Grand potential of free fermions on the king's-move lattice with two types of bond at T = 1/2

The infinite king's-move lattice has a site at each integer (r₁,r₂). Sites that differ by (1,0), (0,1) or (1,−1) share a bond of type 1, and those that differ by (1,1) share a bond of type 2. Spinless fermions hop with the one-particle matrix h, whose elements are −3 on type 1 and −1 on type 2, with site energies 2 measured from the chemical potential. With Boltzmann's constant 1, bound W = 1 − T ln 2 − Ω, where Ω is the grand potential per site.

Bounds are rounded outwards (lower ones down, upper ones up), and the gaps between them come from the printed numbers.

Over h's eigenvalues ε, Ω = ⟨ε⟩/2 − T⟨ln 2cosh(ε/2T)⟩. So W is the mean of g(x) = (1/2) ln cosh(√x) over the spectrum of x = h². As a sum of T ln(1 + x/ν²) over Matsubara frequencies ν, g has derivatives of alternating sign. The largest absolute row sum of h is 22, so x ≤ 484.

Summing the squares in a row of hᵏ gives the diagonal of h²ᵏ.
h²: 6×3² + 2² + 2×1² = 60; h⁴: 60² + 4×18² + 4×15² + 2×14² + 4×12² + 2×9² + 6×6² + 2×1² = 7144; h⁶: 2×405² + 4×369² + 2×231² + 4×126² + 14×108² + 88² + 8×81² + 2×48² + 4×36² + 2×27² + 4×9² + 2×1² = 1278024.

For k = 0, 1, …, the moments mₖ = ⟨xᵏ⟩ begin 1, 60, 7144, 1278024, 289444824, 73628494960, 19844848060360. The means of (484 − x)xᵏ begin 424, 21896, 2179672, 329118792, 66462799856, 15791343500280.

A Gauss, Radau or Lobatto rule replaces the spectrum by a few weighted nodes with the same moments up to order K, fixing none, one or both ends of x's range as nodes. The others are the roots of a polynomial that is orthogonal under the weight which vanishes at those ends. The rule integrates a Hermite interpolant of g, whose remainder has one sign, so rules with a node at 0 give lower bounds and the others upper bounds.
K = 1: Lobatto gives (106/121) g(0) + (15/121) g(484), so W ≥ 1.320.
   Gauss gives g(60), so W ≤ 3.527.
K = 2: Radau gives (443/893) g(0) + (450/893) g(1786/15), so W ≥ 2.574.
   Radau gives 0.9807 g(2737/53) + 0.01933 g(484) ≈ 3.184 + 0.206, so W ≤ 3.390.
K = 3: Lobatto gives 0.4216 g(0) + 0.572130 g(99.5466) + 0.00629425 g(484) ≈ 0 + 2.65587 + 0.06706, so W ≥ 2.722.
   Gauss, from the roots of 443x² − 106173x + 3205588, gives 0.8544 g(35.43) + 0.1456 g(204.2) ≈ 2.247 + 0.990, so W ≤ 3.237.
K = 4: Radau, from the roots of x² − 321.18x + 16941, gives 0.2842 g(0) + 0.6500 g(66.53) + 0.065804 g(254.65) ≈ 0 + 2.4256 + 0.5022, so W ≥ 2.927.
   Radau, from the roots of x² − 206.46x + 5520.9, gives 0.8059 g(31.57) + 0.1921 g(174.9) + 0.001985 g(484) ≈ 1.985 + 1.204 + 0.021, so W ≤ 3.210.

Gaps are relative to the last row's midpoint, W ≈ 3.07, and some odd K are skipped.
K | W ≥ | W ≤ | gap/W
5 | 2.950 | 3.145 | 6.4%
6 | 3.001 | 3.135 | 4.4%
7 | 3.012 | 3.112 | 3.3%
8 | 3.038 | 3.108 | 2.3%
10 | 3.053 | 3.094 | 1.3%
12 | 3.061 | 3.085 | 0.78%
14 | 3.066 | 3.081 | 0.49%
16 | 3.0686 | 3.0776 | 0.29%
18 | 3.0702 | 3.0759 | 0.19%
20 | 3.0712 | 3.0749 | 0.12%
These rules and 20 exact moments took 0.2 s. The high-temperature series begins 15 − 893/3 + 213004/15 − 68341139/70 ≈ −962384, with growing terms. At K = 8, knowing only x ≤ 968 gives W ≤ 3.110, and having no ceiling W ≤ 3.112, which multiply the gap by 1.0 and 1.1.

Now reverse the hopping's sign on the (0,1) and (1,−1) bonds.
h²: 6×3² + 2² + 2×1² = 60; h⁴: 60² + 2×22² + 4×18² + 2×9² + 6×6² + 4×3² + 2×1² = 6280; h⁶: 4×333² + 2×297² + 128² + 2×123² + 2×108² + 4×90² + 4×81² + 4×72² + 2×60² + 4×54² + 6×27² + 4×18² + 4×9² + 2×1² = 794184.
The moments become 1, 60, 6280, 794184, 110871576, 16462971760, …, first differing at m₂. With the same K for both models, it takes K = 18 to prove that this raises Ω, by W ≤ 3.0694 against the old bound, W ≥ 3.0702.